Second-order bounds on the quadrupole moment Θ_zz of stibine

Stibine, SbH₃, has three equal bonds from Sb, spaced evenly about the z axis at the polar angle ∠HSbz, one of them in the yz plane. It has Sb–H = 1.72 Å and ∠HSbz = 56°. Ĥ is the Coulomb Hamiltonian of 8 electrons (18 more are frozen) in 8 orbitals: 4a₁² 4e⁴ 5a₁² of Hartree–Fock (RHF) in def2-TZVP (whose core potential replaces a further 28 electrons, not counted in the labels), and the span of their 4 most occupied MP2 natural virtuals. Its rounded integrals define a finite-basis problem, not the continuum one. Energies are in Eh, with totals counted from E(RHF) = −240.980 Eh. The Fock levels are 4a₁ −0.747, 4e −0.461, 5a₁ −0.360, 5e 0.229, 6a₁ 0.407 and 7a₁ 0.433. Percentages are uncertified weights of vectors in excitations i → a of the RHF determinant (only the largest are listed).

ψ is the lowest of 924 ¹A′ states (in Cs), and A is the quadrupole moment Θ_zz, ½Σq(3z² − r²) over all charges q, about the centre of nuclear charge (in ea₀²). Operators are projected on these states. Enclose ⟨A⟩ in ψ with a width quadratic in the error of the trial states φ: configuration interaction truncated by excitation rank. A sharp floor under the second level may be used. Bounds are rounded outwards. Widths are taken from the printed bounds; other table entries, intermediate steps and diagnostics use unrounded values.

As exceptions, shares of the width and ratios quoted in the text come from the printed numbers. The bound s on the sine of φ's angle to ψ is rounded up.

The one-electron matrix of A has the rounded eigenvalues −5.25, −3.44, 0.24 (×2), 0.42, 1.57 (×2), 2.18, and the nuclei and frozen electrons add −1.98. Filling the unrounded ones from either end with 4 pairs gives A₋ = −18.4 ≤ A ≤ A₊ = 9.5. The second ¹A′ level (81% 5a₁ → 5e), rounded down, is β = 0.291. A verified Cholesky factorization of Ĥ − β plus a rank-one term proves that only ψ lies below it (this step needs the whole matrix, and is not timed below). Let E and a be the means in φ, r = (Ĥ − E)φ, σ = ‖r‖ and f = (A − a)φ. By Temple and Eckart, the sine of φ's angle to ψ is at most s = σ/√(σ² + (β − E)²).

For x ⊥ φ, subtracting [Ĥ, |x⟩⟨φ| − |φ⟩⟨x|] from A leaves ⟨A⟩ unchanged since ψ is an eigenstate (the hypervirial theorem). In φ, the mean becomes a′ = a − 2⟨r, x⟩ and the spread ρ = ‖f − Kx‖, where K is Ĥ − E projected off φ. Splitting ψ along and across φ then puts ⟨A⟩ between a′ ∓ 2sρ + s²(A∓ − a′ ∓ 2σ‖x‖), and solving Kx ≈ f removes the term linear in s.

CISDTQ5 has E = −0.0574 and σ = 0.007145, so s = 0.007145/√(0.007145² + 0.3484²) ≈ 0.0206. It has a = −1.8740, ‖f‖ = 4.944 and ⟨r, f⟩ = 9.94×10⁻⁶. On f, K has mean 0.80091 and root mean square 0.83225, so the best multiple is x = (0.80091/0.83225²) f = 1.16 f, with ρ = 4.944×√(1 − (0.80091/0.83225)²) ≈ 1.34. With x minimizing ρ among m vectors f, Kf, …:
m | ms | ρ | ‖x‖ | a′ | 2sρ | lower | upper
0 | – | 4.94 | 0 | −1.8740 | 0.203 | −2.09 | −1.66
1 | 3 | 1.34 | 5.72 | −1.8740 | 0.0551 | −1.94 | −1.81
2 | 7 | 0.539 | 6.76 | −1.8741 | 0.0221 | −1.904 | −1.847
4 | 12 | 0.142 | 7.14 | −1.8740 | 0.00581 | −1.887 | −1.863
8 | 17 | 0.00780 | 7.19 | −1.8740 | 0.000320 | −1.882 | −1.868
16 | 25 | 1.45×10⁻⁵ | 7.19 | −1.8740 | 5.94×10⁻⁷ | −1.881 | −1.869

At m = 8 the bounds are −1.8740 − 0.000320 − 0.000420×(16.53 + 0.10) and −1.8740 + 0.000320 + 0.000420×(11.37 + 0.10). The two terms in ρ are then 4.6% of the width, against 94% at m = 0. The last x is 36% 5a₁ → 6a₁, 26% 4a₁ → 7a₁ and 14% 4a₁ → 6a₁, and its largest contributions to a′ − a are 3.1×10⁻⁵ (4e⁴ 5a₁² → 5e⁴ 7a₁²), 2.3×10⁻⁵ (4a₁² 4e² 5a₁² → 5e⁴ 6a₁²) and 1.9×10⁻⁵ (4e⁴ 5a₁² → 5e⁴ 6a₁ 7a₁).

Diagonalization gives −1.873988, from which these errors are counted. Each row uses the first m within 15% of its best width, and the last column divides its width by 0.110, the distance from RHF's −1.984 to the uncertified true −1.874 (A₋ or A₊ marks a bound no better than that):
φ | dimension | σ | s | error of a | of the last a′ | width at m = 0 | m used | lower | upper | relative width
RHF | 1 | 0.246 | 0.646 | −0.11 | 0.0045 | 26 | 2 | −12 | 6 | 160
CISD | 87 | 0.0678 | 0.193 | −0.0028 | 0.00072 | 4.9 | 8 | −2.6 | −1.4 | 11
CISDT | 299 | 0.0605 | 0.172 | −0.0071 | −0.00019 | 4.3 | 8 | −2.40 | −1.50 | 8.2
CISDTQ | 625 | 0.00985 | 0.0283 | 0.00018 | 3.0×10⁻⁵ | 0.59 | 8 | −1.888 | −1.864 | 0.22
CISDTQ5 | 837 | 0.00714 | 0.0206 | −3.3×10⁻⁵ | 2.5×10⁻⁶ | 0.43 | 8 | −1.882 | −1.868 | 0.13
CISDTQ56 | 913 | 0.000537 | 0.00155 | −6.2×10⁻⁷ | 8.6×10⁻⁸ | 0.032 | 16 | −1.874028 | −1.873960 | 0.00062

From CISD to CISDTQ56, s falls 120-fold, the plain width 150-fold and the corrected one 18000-fold. The RHF value, −1.9835428, is first excluded by CISDTQ, and CISDTQ56 proves that correlation in this space raises ⟨A⟩ by 0.109514 to 0.109583 ea₀². ⟨A⟩ is negative, as CISD is the first to prove. Of the uncertified shift, 0.110, changes of occupation (chiefly 4e −0.067, 5a₁ −0.040, 5e +0.079, 6a₁ +0.023 and 7a₁ +0.014) supply 0.012. The other 0.098 is off-diagonal, A_pq times the density matrix, with its largest terms from 4a₁–6a₁ (2×1.83×(−0.0155) ≈ −0.057), 4e–5e (4×0.547×0.0255 ≈ 0.056) and 4a₁–7a₁ (2×2.45×0.00808 ≈ 0.040).